Josephson-coupled rotors on an open ladder of three rungs

Each site has an angle θᵢ of period 2π, with Lᵢ = −i∂/∂θᵢ and θᵢⱼ = θᵢ − θⱼ. Enclose the lowest eigenvalue E₀ of
  (a) H = 3L₁² + 3L₂² + 2L₃² + 2L₄² + 3L₅² + 3L₆² − 8 cos θ₁₂ − 40 cos θ₁₃ − 40 cos θ₂₄ − 40 cos θ₃₄ − 40 cos θ₃₅ − 40 cos θ₄₆ − 8 cos θ₅₆
  (b) H = L₁² + L₂² + L₃² + L₄² + L₅² + L₆² − 6 cos θ₁₂ − 20 cos θ₁₃ − 20 cos θ₂₄ − 6 cos θ₃₄ − 20 cos θ₃₅ − 20 cos θ₄₆ − 60 cos θ₅₆
  (c) H = L₁² + L₂² + L₃² + L₄² + L₅² + L₆² − 30 cos θ₁₂ − 6 cos θ₁₃ − 6 cos θ₂₄ − 30 cos θ₃₄ − 6 cos θ₃₅ − 6 cos θ₄₆ − 30 cos θ₅₆
  (d) H = 2L₁² + 2L₂² + L₃² + L₄² + 2L₅² + 2L₆² − 6 cos θ₁₂ − 16 cos θ₁₃ − 16 cos θ₂₄ − 16 cos θ₃₄ − 16 cos θ₃₅ − 16 cos θ₄₆ − 6 cos θ₅₆

Bounds are rounded outwards (lower ones down, upper ones up). Percentages come from the rounded numbers as printed.

(a) For positive ψ, the least value of Hψ/ψ is a lower bound (Barta). Take ln ψ = (1/2) cos θ₁₂ + (3/2) cos θ₁₃ + (3/2) cos θ₂₄ + (1/2) cos θ₃₄ + (3/2) cos θ₃₅ + (3/2) cos θ₄₆ + (1/2) cos θ₅₆. With aᵢⱼ for its coefficients and sᵢ = Σⱼ aᵢⱼ, Lᵢ²ψ/ψ = Σⱼ aᵢⱼ cos θᵢⱼ − (Σⱼ aᵢⱼ sin θᵢⱼ)², and by Cauchy–Schwarz the square is at most sᵢΣⱼ aᵢⱼ sin²θᵢⱼ. The sites have s = 2, 2, 7/2, 7/2, 2, 2. For H = Σ CᵢLᵢ² − Σ Jᵢⱼ cos θᵢⱼ, a bond with cosine c then contributes at least −aᵢⱼ(Cᵢsᵢ + Cⱼsⱼ)(1 − c²) − [Jᵢⱼ − aᵢⱼ(Cᵢ + Cⱼ)]c:
  1–2, 5–6: −6(1 − c²) − 5c ≥ −169/24, at c = 5/12
  1–3, 2–4, 3–5, 4–6: −(39/2)(1 − c²) − (65/2)c ≥ −793/24, at c = 5/6
  3–4: −7(1 − c²) − 38c ≥ −38, at c = 1
Adding the minima, E₀ ≥ −737/4 = −184.25.

For an upper bound, take cos⁸(θ₁₃/2) cos⁸(θ₂₄/2) cos¹⁰(θ₃₄/2) cos⁸(θ₃₅/2) cos⁸(θ₄₆/2). These bonds form a tree, so their angles are independent. A power n has ⟨cos θ⟩ = n/(n + 1), and adds n²/(8n − 4) to ⟨L²⟩ at each end. A bond outside the tree has the product of these means along its path, as the sines average to 0. So ⟨H⟩ = 5·(16/15) + 5·(16/15) + 4·(25/19) + 5·(16/15) + 5·(16/15) − 8·(8/9)·(10/11)·(8/9) − 40·(8/9) − 40·(8/9) − 40·(10/11) − 40·(8/9) − 40·(8/9) − 8·(8/9)·(10/11)·(8/9) ≤ −163.4820.

Hence −184.25 ≤ E₀ ≤ −163.4820, a gap of 40% of the trial energy's height above the classical minimum (216 − 163.482 = 52.518).

(b) Take ln ψ = (1/2) cos θ₁₂ + (3/2) cos θ₁₃ + (3/2) cos θ₂₄ + (1/2) cos θ₃₄ + cos θ₃₅ + cos θ₄₆ + (7/2) cos θ₅₆. The sites have s = 2, 2, 3, 3, 9/2, 9/2. The bonds give
  1–2: −2(1 − c²) − 5c ≥ −5, at c = 1
  1–3, 2–4: −(15/2)(1 − c²) − 17c ≥ −17, at c = 1
  3–4: −3(1 − c²) − 5c ≥ −61/12, at c = 5/6
  3–5, 4–6: −(15/2)(1 − c²) − 18c ≥ −18, at c = 1
  5–6: −(63/2)(1 − c²) − 53c ≥ −3389/63, at c = 53/63
Adding the minima, E₀ ≥ −133.8770.

For an upper bound, take cos⁸(θ₁₃/2) cos⁸(θ₂₄/2) cos¹⁰(θ₃₅/2) cos¹⁰(θ₄₆/2) cos¹⁶(θ₅₆/2). So ⟨H⟩ = 2·(16/15) + 2·(16/15) + 2·(25/19) + 2·(25/19) + 2·(64/31) − 6·(8/9)·(10/11)·(16/17)·(10/11)·(8/9) − 20·(8/9) − 20·(8/9) − 6·(10/11)·(16/17)·(10/11) − 20·(10/11) − 20·(10/11) − 60·(16/17) ≤ −123.0854.

Hence −133.8770 ≤ E₀ ≤ −123.0854, a gap of 37% of the trial energy's height above the classical minimum (152 − 123.0854 = 28.9146).

(c) Take ln ψ = (5/2) cos θ₁₂ + (1/2) cos θ₁₃ + (1/2) cos θ₂₄ + 2 cos θ₃₄ + (1/2) cos θ₃₅ + (1/2) cos θ₄₆ + (5/2) cos θ₅₆. The sites have s = 3, 3, 3, 3, 3, 3. The bonds give
  1–2, 5–6: −15(1 − c²) − 25c ≥ −305/12, at c = 5/6
  1–3, 2–4, 3–5, 4–6: −3(1 − c²) − 5c ≥ −61/12, at c = 5/6
  3–4: −12(1 − c²) − 26c ≥ −26, at c = 1
Adding the minima, E₀ ≥ −583/6 ≥ −97.1667.

For an upper bound, take cos¹⁰(θ₁₂/2) cos⁶(θ₁₃/2) cos¹²(θ₃₄/2) cos⁶(θ₃₅/2) cos¹⁰(θ₅₆/2). So ⟨H⟩ = 2·(25/19) + 2·(9/11) + 2·(36/23) + 2·(9/11) + 2·(25/19) − 30·(10/11) − 6·(6/7) − 6·(10/11)·(6/7)·(12/13) − 30·(12/13) − 6·(6/7) − 6·(12/13)·(6/7)·(10/11) − 30·(10/11) ≤ −89.4885.

Hence −97.1667 ≤ E₀ ≤ −89.4885, a gap of 31% of the trial energy's height above the classical minimum (114 − 89.4885 = 24.5115).

(d) Take ln ψ = (1/2) cos θ₁₂ + cos θ₁₃ + cos θ₂₄ + cos θ₃₄ + cos θ₃₅ + cos θ₄₆ + (1/2) cos θ₅₆. The sites have s = 3/2, 3/2, 3, 3, 3/2, 3/2. The bonds give
  1–2, 5–6: −3(1 − c²) − 4c ≥ −13/3, at c = 2/3
  1–3, 2–4, 3–5, 4–6: −6(1 − c²) − 13c ≥ −13, at c = 1
  3–4: −6(1 − c²) − 14c ≥ −14, at c = 1
Adding the minima, E₀ ≥ −224/3 ≥ −74.6667.

For an upper bound, take cos⁶(θ₁₃/2) cos⁶(θ₂₄/2) cos¹⁰(θ₃₄/2) cos⁶(θ₃₅/2) cos⁶(θ₄₆/2). So ⟨H⟩ = 3·(9/11) + 3·(9/11) + 2·(25/19) + 3·(9/11) + 3·(9/11) − 6·(6/7)·(10/11)·(6/7) − 16·(6/7) − 16·(6/7) − 16·(10/11) − 16·(6/7) − 16·(6/7) − 6·(6/7)·(10/11)·(6/7) ≤ −64.9676.

Hence −74.6667 ≤ E₀ ≤ −64.9676, a gap of 36% of the trial energy's height above the classical minimum (92 − 64.9676 = 27.0324).